A one-dimensional mixture of two Bose gases and two Fermi gases with contact repulsion

Spinless particles fill an infinite line, with ħ = 1, total density 1 and pair potentials λc δ(x − x′). We bound the ground-state energy per particle, E, at λ = 0.05, 0.2, 1 and 2.

Species | Density | Mass | c with A | c with B | c with C | c with D
A (boson) | 0.3 | 1 | 3 | 3 | 2 | 1
B (boson) | 0.5 | 2 | 3 | 4 | 5 | 2
C (fermion) | 0.1 | 1.25 | 2 | 5 | – | 2
D (fermion) | 0.1 | 0.5 | 1 | 2 | 2 | –

Bounds on E and e(γ) are rounded outwards (lower ones down, upper ones up). Gaps come from the printed numbers.

A Lieb–Liniger gas of density n, inverse mass μ and coupling g has the energy density μn³e(γ)/2, with γ = g/(μn). Here e rises from γ at weak coupling to π²/3, and is enclosed from its integral equation, at the unrounded γ. The lowest state of any symmetry is bosonic, so this is a lower bound for any set of species that share μ and g. Split H into such pieces, where the μ's of those that hold a species add to at most its 1/mass, and the g's of those that hold a pair to at most its λc. The pieces' energies add to a lower bound. Like fermions never meet, so their coupling counts as ∞.

λ | Piece | n | μ | g | γ | e(γ) ≥ | Energy
0.05 | ABCD | 1 | 0.14 | 0.05 | 0.357 | 0.2747 | 0.01923
0.05 | ABC | 0.9 | 0.13 | 0.05 | 0.427 | 0.3205 | 0.01519
0.05 | BCD | 0.7 | 0.092 | 0.05 | 0.776 | 0.5245 | 0.00828
0.05 | AB | 0.8 | 0.13 | 0.05 | 0.481 | 0.3541 | 0.01178
0.05 | C | 0.1 | 0.438 | ∞ | ∞ | 3.289 | 0.00072
0.05 | D | 0.1 | 1.768 | ∞ | ∞ | 3.289 | 0.00291
So E ≥ 0.0581. Unused coupling: BC 0.1.
0.2 | ABCD | 1 | 0.16 | 0.2 | 1.25 | 0.7557 | 0.0605
0.2 | ABC | 0.9 | 0.13 | 0.2 | 1.71 | 0.9447 | 0.0448
0.2 | BCD | 0.7 | 0.091 | 0.2 | 3.14 | 1.388 | 0.0217
0.2 | AB | 0.8 | 0.115 | 0.2 | 2.17 | 1.109 | 0.0326
0.2 | C | 0.1 | 0.419 | ∞ | ∞ | 3.289 | 0.0007
0.2 | D | 0.1 | 1.749 | ∞ | ∞ | 3.289 | 0.0029
So E ≥ 0.163. Unused coupling: BC 0.4.
1 | ABCD | 1 | 0.22 | 1 | 4.55 | 1.689 | 0.1858
1 | ABC | 0.9 | 0.17 | 1 | 6.54 | 1.987 | 0.1231
1 | BCD | 0.7 | 0.025 | 0.55 | 31.4 | 2.909 | 0.0125
1 | AB | 0.8 | 0.085 | 0.79 | 11.6 | 2.413 | 0.0525
1 | CD | 0.2 | 0.385 | 0.45 | 5.84 | 1.897 | 0.0029
1 | A | 0.3 | 0.525 | 0.21 | 1.33 | 0.7923 | 0.0056
1 | D | 0.1 | 1.37 | ∞ | ∞ | 3.289 | 0.0023
So E ≥ 0.384. Unused coupling: AB 0.21, BB 0.66, BC 2.45, BD 0.45.
2 | ABCD | 1 | 0.27 | 2 | 7.41 | 2.086 | 0.2816
2 | ABC | 0.9 | 0.19 | 2 | 11.7 | 2.417 | 0.1674
2 | AB | 0.8 | 0.04 | 0.88 | 27.5 | 2.861 | 0.0293
2 | CD | 0.2 | 0.34 | 2 | 29.4 | 2.886 | 0.0039
2 | A | 0.3 | 0.5 | 1.12 | 7.47 | 2.093 | 0.0141
2 | D | 0.1 | 1.39 | ∞ | ∞ | 3.289 | 0.0023
So E ≥ 0.498. Unused coupling: AB 1.12, BB 3.12, BC 6, BD 2.

From above, a group of species shares one Lieb–Liniger wavefunction, with μ averaged over its particles and g over its pairs. Groups that overlap are independent, and add the mean field λc n n′ for each two of their species. Separate domains divide the line; n is then the density inside one, and its energy is weighted by its share.

λ | Group | Domain (share) | n | μ | g | γ | e(γ) ≤ | Energy
0.05 | AB | 1 (1) | 0.8 | 11/16 | 0.16953125 | 0.308 | 0.2418 | 0.04256
0.05 | C | 1 (1) | 0.1 | 0.8 | ∞ | ∞ | 3.290 | 0.00132
0.05 | D | 1 (1) | 0.1 | 2 | ∞ | ∞ | 3.290 | 0.00329
Mean field adds 0.02300, so E ≤ 0.0702.
0.2 | A | 1 (0.48) | 0.625 | 1 | 0.6 | 0.960 | 0.6195 | 0.0363
0.2 | C | 1 (0.48) | 5/24 | 0.8 | ∞ | ∞ | 3.290 | 0.0057
0.2 | D | 1 (0.48) | 5/24 | 2 | ∞ | ∞ | 3.290 | 0.0143
0.2 | B | 2 (0.52) | 25/26 | 0.5 | 0.8 | 1.66 | 0.9274 | 0.1072
Mean field adds 0.0458, so E ≤ 0.210.
1 | A | 1 (0.37) | 30/37 | 1 | 3 | 3.70 | 1.521 | 0.1500
1 | D | 1 (0.37) | 10/37 | 2 | ∞ | ∞ | 3.290 | 0.0240
1 | B | 2 (0.49) | 50/49 | 0.5 | 4 | 7.84 | 2.131 | 0.2774
1 | C | 3 (0.14) | 5/7 | 0.8 | ∞ | ∞ | 3.290 | 0.0671
Mean field adds 0.0811, so E ≤ 0.600.
2 | A | 1 (0.39) | 10/13 | 1 | 6 | 7.80 | 2.127 | 0.1888
2 | D | 1 (0.39) | 10/39 | 2 | ∞ | ∞ | 3.290 | 0.0216
2 | B | 2 (0.48) | 25/24 | 0.5 | 8 | 15.4 | 2.586 | 0.3507
2 | C | 3 (0.13) | 10/13 | 0.8 | ∞ | ∞ | 3.290 | 0.0779
Mean field adds 0.1538, so E ≤ 0.793.

Method | λ = 0.05 | λ = 0.2 | λ = 1 | λ = 2
E ≥, pieces of one species (0.03 s per λ) | 0.0263 | 0.062 | 0.117 | 0.132
E ≥, pieces of up to two species (0.09 s) | 0.0462 | 0.124 | 0.280 | 0.353
E ≥, pieces of up to three species (0.1 s) | 0.0579 | 0.161 | 0.374 | 0.472
E ≥, pieces of up to four species (0.2 s) | 0.0581 | 0.163 | 0.384 | 0.498
E ≤, all independent | 0.0719 | 0.245 | 1.028 | 1.953
E ≤, one group | 1.3653 | 1.366 | 1.366 | 1.366
E ≤, all apart | 0.1637 | 0.360 | 0.770 | 0.950
E ≤, best grouping | 0.0702 | 0.210 | 0.600 | 0.793
best gap/upper bound | 17% | 22% | 36% | 37%